Smearing bounds for a quantum plasma of four species

Point charges Z fill space on a rigid background of charge density −3/(4πr_s³), with Coulomb forces, in Hartree units. We bound the ground-state energy per particle, ε, at r_s = 0.08, 0.5, 1.5 and 10.

Species | Fixed share | Z | Mass | Statistics
A | 0.1 | 1 | 1 | Fermi, four flavours
B | 0.2 | 2 | 2 | Bose
C | 0.1 | 3 | 4 | Fermi, two flavours
D | 0.6 | 4 | 5 | Bose

Bounds are rounded outwards (lower ones down, upper ones up), and each species' trial energy is rounded up. Gaps come from the printed numbers.

Following Lieb and Narnhofer, smear each charge over a radius R, with a share Q(y) of it within yR. By Newton's theorem that lowers the repulsion, and with the self-energies Z²α/R added the electrostatic energy is positive. Here α = (1 + ∫₀¹Q²/y² dy)/2. The background costs ZβR²/(2r_s³) more, with β = ∫₀¹y² dQ. The best R = r_s∛(Zα/β) bounds the potential energy by −cZ^(5/3)/r_s, where c = (3/2)∛(α²β).

(a) The density ∝ y²(1 + 2y²)(1 − y²)² has Q = (33/8)y⁵ − (55/8)y⁹ + (15/4)y¹¹, so Q²/y² = (1089/64)y⁸ − (1815/32)y¹² + (495/16)y¹⁴ + (3025/64)y¹⁶ − (825/16)y¹⁸ + (225/16)y²⁰. Then 2α = 1 + 121/64 − 1815/416 + 33/16 + 3025/1088 − 825/304 + 75/112 = 38984/29393, and β = 165/56 − 45/8 + 165/52 = 45/91. So ∛(α/β) = 1.103 and c ≤ 0.9021.

(b) The density ∝ (1 − y)² has Q = 10y³ − 15y⁴ + 6y⁵, so Q²/y² = 100y⁴ − 300y⁵ + 345y⁶ − 180y⁷ + 36y⁸. Then 2α = 1 + 20 − 50 + 345/7 − 45/2 + 4 = 25/14, and β = 6 − 10 + 30/7 = 2/7. So ∛(α/β) = 1.462 and c ≤ 0.9161.

(c) The density ∝ y³(1 + 3y)(1 − y⁵) has Q = (154/235)y⁶ + (396/235)y⁷ − (84/235)y¹¹ − (231/235)y¹², so Q²/y² = (23716/55225)y¹⁰ + (121968/55225)y¹¹ + (156816/55225)y¹² − (25872/55225)y¹⁵ − (137676/55225)y¹⁶ − (182952/55225)y¹⁷ + (7056/55225)y²⁰ + (38808/55225)y²¹ + (53361/55225)y²². Then 2α = 1 + 2156/55225 + 10164/55225 + 156816/717925 − 1617/55225 − 137676/938825 − 10164/55225 + 336/55225 + 1764/55225 + 53361/1270175 = 13042617/11228347, and β = 231/470 + 308/235 − 924/3055 − 198/235 = 803/1222. So ∛(α/β) = 0.9597 and c ≤ 0.9078.

The uniform ball has α = β = 3/5 and c = 9/10, the best of these. Here ⟨Z^(5/3)⟩ = 0.1 + 0.2 × 3.1748 + 0.1 × 6.2403 + 0.6 × 10.079 = 7.4064, which one radius for all would raise to ∛(⟨Z²⟩²⟨Z⟩) = ∛(11.4² × 3.2) = 7.4643. Ideal Fermi seas bound the kinetic energy by (0.1 × 0.069059 + 0.1 × 0.027406)/r_s² = 0.0096465/r_s². From above, fermions take the best of a Fermi sea, a polarized one and a polarized determinant of Gaussians on a bcc lattice while bosons take a Bogoliubov state or a bcc crystal of Gaussians. The species are either mixed but independent, or apart in neutral domains, and the table has each one's energy per particle.

r_s | 0.08 | 0.5 | 1.5 | 10
ε ≥, uniform balls of one radius | −82.47 | −13.40 | −4.475 | −0.6717
ε ≥, (a) | −82.01 | −13.33 | −4.450 | −0.6681
ε ≥, (b) | −83.31 | −13.54 | −4.520 | −0.6785
ε ≥, (c) | −82.54 | −13.41 | −4.479 | −0.6723
ε ≥, uniform balls with R ∝ ∛Z | −81.82 | −13.30 | −4.440 | −0.6665
A mixed | 9.36 (sea) | 0.05 (sea) | −0.045 (sea) | −0.0198 (crystal)
B mixed | −6.12 (Bogoliubov) | −1.36 (crystal) | −0.659 (crystal) | −0.1254 (crystal)
C mixed | −14.29 (crystal) | −3.95 (crystal) | −1.476 (crystal) | −0.2413 (crystal)
D mixed | −51.62 (crystal) | −13.12 (crystal) | −4.836 (crystal) | −0.7837 (crystal)
ε ≤, mixed | −32.68 | −8.53 | −3.185 | −0.5214
A apart | 104.22 (sea) | 2.06 (sea) | 0.067 (sea) | −0.0425 (crystal)
B apart | −11.36 (Bogoliubov) | −2.12 (Bogoliubov) | −1.082 (crystal) | −0.2369 (crystal)
C apart | −14.98 (sea) | −7.50 (crystal) | −3.018 (crystal) | −0.5180 (crystal)
D apart | −54.20 (crystal) | −14.26 (crystal) | −5.289 (crystal) | −0.8605 (crystal)
ε ≤, apart | −25.86 | −9.52 | −3.684 | −0.6197
best gap/(0.9⟨Z^(5/3)⟩/r_s) | 59% | 28% | 17% | 7.0%